Bound states of a network with five attractive vertices and three leads

The wires are AB, AC, BE, CM, EF, FG, HI, IJ, JL, KM of length 1; BD, CJ, GH, HK of length 2. Half-infinite leads start at C, I and M. A continuous ψ has the energy ∫ψ′² + Σαψ(vertex)², with α = −1 at B and C; α = −1/2 at G, H and J; α = 0 at D; α = 1 at A, E and K; α = 2 at I, L and M; α = 3 at F. Count the levels λ = −κ² below the continuum, and bound them.

Bounds on λ and κ are rounded outwards (lower ones down, upper ones up).

For given vertex values, named after the vertices, the least energy is approached with ψ linear on the wires and nearly constant on the leads:

3A² + 3B²/2 + 3C²/2 + D²/2 + 3E² + 5F² + G² + 3H²/2 + 4I² + 2J² + 5K²/2 + 3L² + 4M² − 2AB − 2AC − BD − 2BE − CJ − 2CM − 2EF − 2FG − GH − 2HI − HK − 2IJ − 2JL − 2KM
= (1/2)(D − B)² + 3(L − J/3)² + 3(A − B/3 − C/3)² + (2/3)(B − C/2 − 3E/2)² + (3/2)(E − C/3 − 2F/3)² + (13/3)(F − C/13 − 3G/13)² + (10/13)(G − C/10 − 13H/20)² + 4(I − H/4 − J/4)² + (17/12)(J − 6C/17 − 3H/17)² + (53/85)(C − 47H/212 − 85M/53)² + (721/848)(H − 424K/721 − 188M/721)² + (3181/1442)(K − 1630M/3181)² + (5596/3181)M².

No square is negative, so nothing lies below zero.

Cutting every wire at its midpoint lowers all levels, and forcing ψ = 0 at a vertex's neighbours raises the lowest. Either way, each attractive vertex is left at the centre of a star, whose κ solves one equation.

vertex | cut star | pinned star
B | κ[2 tanh(κ/2) + tanh(κ)] = 1, κ ≤ 0.745 | unbound: Σ1/ℓ = 5/2 ≥ 1
C | κ[1 + 2 tanh(κ/2) + tanh(κ)] = 1, κ ≤ 0.509 | unbound: Σ1/ℓ = 5/2 ≥ 1
G | κ[tanh(κ/2) + tanh(κ)] = 1/2, κ ≤ 0.602 | unbound: Σ1/ℓ = 3/2 ≥ 1/2
H | κ[tanh(κ/2) + 2 tanh(κ)] = 1/2, κ ≤ 0.461 | unbound: Σ1/ℓ = 2 ≥ 1/2
J | κ[2 tanh(κ/2) + tanh(κ)] = 1/2, κ ≤ 0.514 | unbound: Σ1/ℓ = 5/2 ≥ 1/2

So the stars only exclude levels below −0.556.

With R the inverse of the zero-energy form's matrix, changing one α by −1/Rᵥᵥ makes that form singular, and a level passes through zero.

vertex | α | Rᵥᵥ | the count becomes
A | 1 | 2.413 | 1 for α < about 0.586
B | −1 | 7.688 | 1 for α < about −1.13
C | −1 | 3.367 | 1 for α < about −1.30
D | 0 | 9.688 | 1 for α < about −0.103
E | 1 | 1.422 | 1 for α < about 0.297
F | 3 | 550/1399 | 1 for α < 251/550 ≈ 0.456
G | −1/2 | 2.083 | 1 for α < about −0.980
H | −1/2 | 1.513 | 1 for α < about −1.16
I | 2 | 0.49518 | 1 for α < about −0.0195
J | −1/2 | 1.278 | 1 for α < about −1.28
K | 1 | 843/1399 | 1 for α < −556/843 ≈ −0.660
L | 2 | 665/1399 | 1 for α < −69/665 ≈ −0.104
M | 2 | 0.5684 | 1 for α < about 0.241